Stability against breakup of charges (−1, −1, −2, +2, +2) of masses (3, 3, 2, 1, 1)

Five point charges move in continuous three-dimensional space, with H = Σ pᵢ²/2mᵢ + Σᵢ<ⱼ qᵢqⱼ/rᵢⱼ and ħ = 1. Particles 1 to 5 have charges −1, −1, −2, +2, +2 and masses 3, 3, 2, 1, 1. E is the bottom of the spectrum, at zero total momentum, with identical particles symmetric in space. Labels such as 14 name groups of particles. Is there a bound state, and by how much?

All bounds are rounded outwards (lower ones down, upper ones up), with T rounded up. Percentages come from the printed numbers and, except the first trial function's, are rounded down.

By the HVZ theorem the continuum starts at the lowest breakup into two fragments. A trial energy proves binding only against lower bounds on those. A fragment with no attraction counts as 0, and a pair with attraction −g/r and ν = 1/mᵢ + 1/mⱼ has −g²/(2ν). Triples are bounded below by a verified local energy (Barta) or by their pairs, and quadruples by a splitting into triples. Upper bounds come from Gaussians or from their own breakups. Rounded outwards:
14, 15, 24, 25: g = 2, ν = 4/3, energy −1.5
34, 35: g = 4, ν = 1.5, energy [−5.3334, −5.3333]
124, 125: [−2.3197, −2.3148], at least 54% below its pair 14
134, 135, 234, 235: [−5.3408, −5.3333], not shown to be below its pair 34
145, 245: [−1.5025, −1.5000], not shown to be below its pair 14
345: [−5.6070, −5.5739], at least 4.5% below its pair 34
1234, 1235: [−5.3451, −5.3333]
1245: [−3.6580, −3.0000]
1345, 2345: [−8.1265, −7.2481]

The breakups, up to symmetry, are:
fragments | their charges | energy
124 + 35 | 0, 0 | [−7.6531, −7.6481]
1345 + 2 | +1, −1 | [−8.1265, −7.2481]
134 + 25 | −1, +1 | [−6.8408, −6.8333]
345 + 12 | +2, −2 | [−5.6070, −5.5739]
1234 + 5 | −2, +2 | [−5.3451, −5.3333]
1245 + 3 | +2, −2 | [−3.6580, −3.0000]
145 + 23 | +3, −3 | [−1.5025, −1.5000]
123 + 45 | −4, +4 | 0
The threshold is in [−8.1265, −7.6481]. If the lowest breakup has oppositely charged fragments, their 1/r tail binds them. So it's enough to get below the breakups whose fragments aren't oppositely charged, which lie at or above −7.6531 (124 + 35).

A first trial function is exp(−Σ aᵢⱼrᵢⱼ²), with a₁₄ = a₁₅ = a₂₄ = a₂₅ = 0.20, a₃₄ = a₃₅ = 0.87 and the rest zero. Its kinetic energy is (3/2)Σaν ≈ (3/2)(4 × 0.20 × 4/3 + 2 × 0.87 × 1.5) ≈ 5.52. Each ⟨1/r⟩ is √(8/(πΩ)), where Ω is the pair's resistance in a network of conductances aᵢⱼ: Ω₁₂ = 5.000, Ω₁₃ = Ω₂₃ = 3.075, Ω₁₄ = Ω₁₅ = Ω₂₄ = Ω₂₅ = 2.894, Ω₃₄ = Ω₃₅ = 0.9684, Ω₄₅ = 1.575. The potential energy is 0.7136 + 4 × 0.9100 − 8 × 0.9380 − 8 × 1.622 + 4 × 1.272 ≈ −11.04. The total, about −5.52, is 32% short of −8.1265.

Sums of such Gaussians, symmetrized and with every aᵢⱼ locally optimized as a random search adds terms, under a growing cap on their widths, give in ball arithmetic the upper bounds U. Margins are relative, and rounded down.
Gaussians | U | margin below −8.1265 | below −7.6481 (no proof) | seconds
1 | −6.76 | −16.9% | −11.7% | 0.02
4 | −7.71 | −5.13% | 0.809% | 0.08
12 | −8.03 | −1.19% | 4.99% | 0.5
35 | −8.1040 | −0.277% | 5.96% | 1.8
100 | −8.1178 | −0.108% | 6.14% | 7.0
300 | −8.1199 | −0.0813% | 6.16% | 36

U first passes −7.6531 with four Gaussians, so the system is bound. But U doesn't get below −8.1265, so no least binding energy is proved. A separate splitting of H into triples gives E ≥ −10.216, so the binding energy is at most 2.57.

In the last trial state (⟨1/r⟩ is rounded so as to raise the energy, and ⟨r⟩ is uncertified):
pairs | qᵢqⱼ | ⟨1/r⟩ | ⟨r⟩ | ⟨r⟩ of the pair alone
12 | +1 | 0.91995 | 1.37 | –
13, 23 | +2 | 1.0279 | 1.25 | –
14, 15, 24, 25 | −2 | 1.2230 | 1.18 | 1.00
34, 35 | −4 | 1.9643 | 0.839 | 0.563
45 | +4 | 1.0571 | 1.22 | –
Its potential energy is thus V ≤ −16.238, and its kinetic energy is found to be T ≤ 1.1852/m₁ + 1.1852/m₂ + 3.9699/m₃ + 2.6725/m₄ + 2.6725/m₅. For other masses the same state, best dilated, gives E ≤ −V²/(4T). That proves binding if it's below each breakup whose fragments don't have opposite charges, since a 1/r tail binds any that do. For a fragment of three or more, lighter particles keep the lower bound, and ones f times as heavy at worst multiply it by f. For example:
change | T | E ≤ | those breakups ≥ | verdict
m₁ × 0.8 | 8.2189 | −8.020 | −7.654 (124 + 35) | bound
m₁ × 1.25 | 8.0411 | −8.197 | −8.233 (124 + 35) | undecided
m₃ × 0.8 | 8.6164 | −7.650 | −7.243 (124 + 35) | bound
m₃ × 1.25 | 7.7231 | −8.535 | −8.034 (124 + 35) | bound
m₄ × 0.8 | 8.7883 | −7.500 | −7.654 (124 + 35) | undecided
m₄ × 1.25 | 7.5856 | −8.689 | −8.474 (125 + 34) | bound
m₁ and m₂ × 0.8 | 8.3177 | −7.925 | −7.654 (124 + 35) | bound
m₁ and m₂ × 1.25 | 7.9621 | −8.278 | −8.233 (124 + 35) | bound
m₄ and m₅ × 0.8 | 9.4564 | −6.970 | −6.892 (124 + 35) | bound
m₄ and m₅ × 1.25 | 7.0511 | −9.348 | −9.054 (124 + 35) | bound